Slowest relaxation of a stirred mixture of 3 species

N particles react by
A + B ⇌ A + C, k = 3 forward, 3 back
2B ⇌ B + C, k = 3 forward, 3 back
B + C ⇌ 2C, k = 1 forward, 1 back
at rates k·nn′/N, or k·n(n − 1)/N for like reactants. Bound the master equation's least nonzero decay rate Δ, over all compositions, as N → ∞.

All bounds are rounded outwards (lower ones down, upper ones up). The percentage width comes from the printed bounds.

Write dp/dt = −Hp/N. Detailed balance holds at A:B:C = 1:1:1, so H is similar to a sum of positive terms hᵢⱼ, one for each pair of particles. It conserves n(B) + n(C). Two particles: H = [[3,−3], [−3,3]] on AB,AC; H = [[6,−3,0], [−6,4,−2], [0,−1,2]] on BB,BC,CC; and H = 0 on any other pair. So a pair term has norm at most 9.465.

Upper bounds. The fractions obey a′ = 0, b′ = −3ab + 3ac − 3b² + 2bc + c², c′ = 3ab − 3ac + 3b² − 2bc − c². Near an equilibrium, linear observables are eigenfunctions up to an error of order 1/√N, so each nonzero eigenvalue x of the linearized dynamics is at least Δ. Among the species present, its matrix is minus the Jacobian. For absent species it is instead minus the rate matrix of one such particle in that background, which counts as lost when a reaction leaves two of them. A search for equilibria with low x gave these examples. By composition A:B:C,
1:0:0 has [[0,0,0], [0,3,−3], [0,−3,3]], x²(x − 6) = 0, so Δ ≤ 6.
0:1:1 has [[0,0,0], [0,2,−2], [0,−2,2]], x²(x − 4) = 0, so Δ ≤ 4.
1:6:6 has [[0,0,0], [0,27,−27], [0,−27,27]]/13, x²(13x − 54) = 0, so Δ ≤ 54/13.
1:1:1 has [[0,0,0], [0,7,−7], [0,−7,7]]/3, x²(3x − 14) = 0, so Δ ≤ 14/3.
1:2:2 has [[0,0,0], [0,11,−11], [0,−11,11]]/5, x²(5x − 22) = 0, so Δ ≤ 22/5.

Lower bounds. H² sums products of pair terms that coincide (≥ 0), share one particle (T) or are disjoint (R ≥ 0). If T + tR ≥ κH for n particles and some fixed t, averaging over the n-subsets of N particles gives T + tR(n − 3)/(N − 3) ≥ κH(N − 2)/(n − 2). For large N the left side is at most H², so Δ ≥ κ/(n − 2). For n = 3, κ is the least generalized eigenvalue away from the zero mode. On the classes of connected states on which H acts:
AAB,AAC: H = [[6,−6], [−6,6]], T = [[36,−36], [−36,36]], κ = 6
ABB,ABC,ACC: H = [[12,−6,0], [−12,10,−8], [0,−4,8]], T = [[126,−84,42], [−168,132,−96], [42,−48,54]], 4κ² − 69κ + 210 = 0, κ = (69 − √1401)/8
BBB,BBC,BCC,CCC: H = [[18,−6,0,0], [−18,14,−8,0], [0,−8,10,−6], [0,0,−2,6]], T = [[270,−132,42,0], [−396,242,−120,30], [126,−120,98,−60], [0,10,−20,30]], 2κ³ − 57κ² + 404κ − 720 = 0, κ = 2.739
So Δ ≥ 2.73.
For n = 4, t = 1, κ is the least generalized eigenvalue away from the zero mode. On the classes of connected states on which H acts:
AAAB,AAAC: H = [[9,−9], [−9,9]], T + R = [[108,−108], [−108,108]], κ = 12
AABB,AABC,AACC: H = [[18,−9,0], [−18,16,−14], [0,−7,14]], T + R = [[360,−240,120], [−480,408,−336], [120,−168,216]], 7κ² − 248κ + 1760 = 0, κ = (124 − 4√191)/7
ABBB,ABBC,ABCC,ACCC: H = [[27,−9,0,0], [−27,23,−14,0], [0,−14,19,−15], [0,0,−5,15]], T + R = [[756,−372,120,0], [−1116,788,−480,192], [360,−480,500,−420], [0,64,−140,228]], 35κ³ − 2252κ² + 40816κ − 196800 = 0, κ = 7.705
BBBB,BBBC,BBCC,BCCC,CCCC: H = [[36,−9,0,0,0], [−36,30,−14,0,0], [0,−21,24,−15,0], [0,0,−10,18,−12], [0,0,0,−3,12]], T + R = [[1296,−504,120,0,0], [−2016,1248,−624,192,0], [720,−936,816,−504,144], [0,192,−336,384,−288], [0,0,24,−72,144]], 35κ⁴ − 3264κ³ + 97344κ² − 1072128κ + 3575808 = 0, κ = 5.946
So Δ ≥ 2.97.

Lower bounds on Δ as n grows. Knabe's version uses only the n-particle gap ε and the pair term's norm, and the other columns are κ/(n − 2):
n | largest matrix | gap ε of H ≥ | Knabe (ε − 9.465)/(n − 2) | t = 0 | t = 1 | t = 100 | seconds
3 | 4 | 5.863 | none | 2.73 | 2.73 | 2.73 | 0.02
4 | 5 | 9.629 | 0.082 | 2.74 | 2.97 | 3.954 | 0.04
5 | 6 | 13.59 | 11/8 | 2.75 | 3.14 | 3.978 | 0.04
7 | 8 | 21.66 | 2.439 | 2.75 | 3.38 | 3.989 | 0.05
10 | 11 | 33.76 | 3.03 | 2.76 | 3.56 | 3.9941 | 0.08
15 | 16 | 53.84 | 3.41 | 2.76 | 3.71 | 3.9966 | 0.1
25 | 26 | 93.91 | 3.67 | 2.76 | 3.83 | 3.9981 | 0.2

So 3.9981 ≤ Δ ≤ 4, a width of 0.048% of the upper bound. A worst state (uncertified) at n = 25, t = 100 has mean composition ≈0:50:50%, against 0:50:50% for the best equilibrium above.